He⁺ in a spherical cavity with a screening cloud and a Robin wall: local-energy bounds

In atomic units, H = −½∇² − 2/r + 1.5 − ½r² acts in the 3D continuum region r < 1, with ∂ψ/∂r = 0.25ψ at r = 1. The terms after the first two are the potential of a uniform cloud of charge −1 that fills the ball. Bound E, the lowest level with ℓ = 0, from both sides. Levels are counted within that sector.

Bounds are rounded outwards (lower ones down, upper ones up). Gaps come from the printed numbers.

Put r = x and write the radial function as f(x). On 0 < x < 1,
  Hf = [−x f″ − 2f′ − (4 − 3x + x³)f]/(2x).
The boundary condition is f′(1) = (1/4)f(1). If f > 0 inside, E lies between the extremes of the local energy e = Hf/f (Barta). For e to stay finite, f needs f′(0) = −2f(0) (the cusp).

For f = a₀ + a₁x + a₂x² that means 2a₀ + a₁ = 0 and a₀ − 3a₁ − 7a₂ = 0, so f = 1 − 2x + x². It has a multiple zero at an end, and gives no two-sided bound.

Degree 3 allows:
  f = 9 − 18x + 20x² − 7x³,
  f′ = −18 + 40x − 21x²,
  f″ = 40 − 42x,
  2x·Hf = −21x − 50x² + 79x³ − 3x⁴ − 20x⁵ + 7x⁶,
  e = (−21 − 50x + 79x² − 3x³ − 20x⁴ + 7x⁵)/(18 − 36x + 40x² − 14x³).
Expand both polynomials in x^j(1 − x)^(5 − j):
j | numerator | denominator | ratio
0 | −21 | 18 | −1.17
1 | −155 | 54 | −2.87
2 | −331 | 76 | −4.36
3 | −276 | 70 | −3.94
4 | −94 | 38 | −2.47
5 | −8 | 8 | −1.00
The denominators are positive, so f has no other zero and e is a weighted mean of the ratios. Rows 2 and 5 prove −4.36 ≤ E ≤ −1.00. Subdivision sharpens that to −3.36 ≤ E ≤ −1.00, with e least near x = 0.51.

Degree 7 does better:
  f = 138 − 276x + 362x² − 299x³ + 193x⁴ − 91x⁵ + 30x⁶ − 5x⁷,
  f′ = −276 + 724x − 897x² + 772x³ − 455x⁴ + 180x⁵ − 35x⁶,
  f″ = 724 − 1794x + 2316x² − 1820x³ + 900x⁴ − 210x⁵,
  2x·Hf = −654x + 1312x² − 1716x³ + 1337x⁴ − 679x⁵ + 186x⁶ − 83x⁷ + 76x⁸ − 30x⁹ + 5x¹⁰,
  e = (−654 + 1312x − 1716x² + 1337x³ − 679x⁴ + 186x⁵ − 83x⁶ + 76x⁷ − 30x⁸ + 5x⁹)/(276 − 552x + 724x² − 598x³ + 386x⁴ − 182x⁵ + 60x⁶ − 10x⁷).
Expand both polynomials in x^j(1 − x)^(9 − j):
j | numerator | denominator | ratio
0 | −654 | 276 | −2.36957
1 | −4574 | 1932 | −2.36749
2 | −14764 | 6244 | −2.36451
3 | −28875 | 12198 | −2.36719
4 | −37625 | 15866 | −2.37142
5 | −33778 | 14254 | −2.36972
6 | −20913 | 8844 | −2.36465
7 | −8636 | 3652 | −2.36473
8 | −2158 | 910 | −2.37143
9 | −246 | 104 | −2.36538
Rows 8 and 2, rounded outwards, prove −2.37143 ≤ E ≤ −2.36450. Subdivision sharpens that to −2.36957 ≤ E ≤ −2.36538, with e least at x = 0.

The next level in the sector is Δ ≈ 7.45 higher. Polynomials fitted to flatten e about a numerical solution's energy, checked exactly, give:
degree | lower | upper | gap/Δ | seconds
4 | −2.60 | −2.12 | 0.064 | 0.008
6 | −2.3709 | −2.3638 | 9.5e-4 | 0.01
8 | −2.367420 | −2.367386 | 4.6e-6 | 0.02
10 | −2.36740290 | −2.36740271 | 2.6e-8 | 0.1

At E ≈ −2.367 the eigenfunction's series begins 1 − 2x + 2.62x² − 2.16x³ + 1.40x⁴ − 0.677x⁵, and f/138 begins 1 − 2x + 2.62x² − 2.17x³ + 1.40x⁴ − 0.659x⁵. The printed f of degree 7 has ⟨r⟩ ≈ 0.6919, against 0.6919 for the eigenfunction (both uncertified). Its bounds are 5.6e-4 Δ apart, while its mean energy is only 1.3e-9 Δ above E (from unrounded values).

Local-energy bounds on the lowest level at four values of ℓ:
ℓ | lower | upper
0 | −2.3675 | −2.3674
1 | 0.2230 | 0.2231
2 | 3.6982 | 3.6983
3 | 8.3006 | 8.3007
So E lies below every level of ℓ = 1, 2 and 3.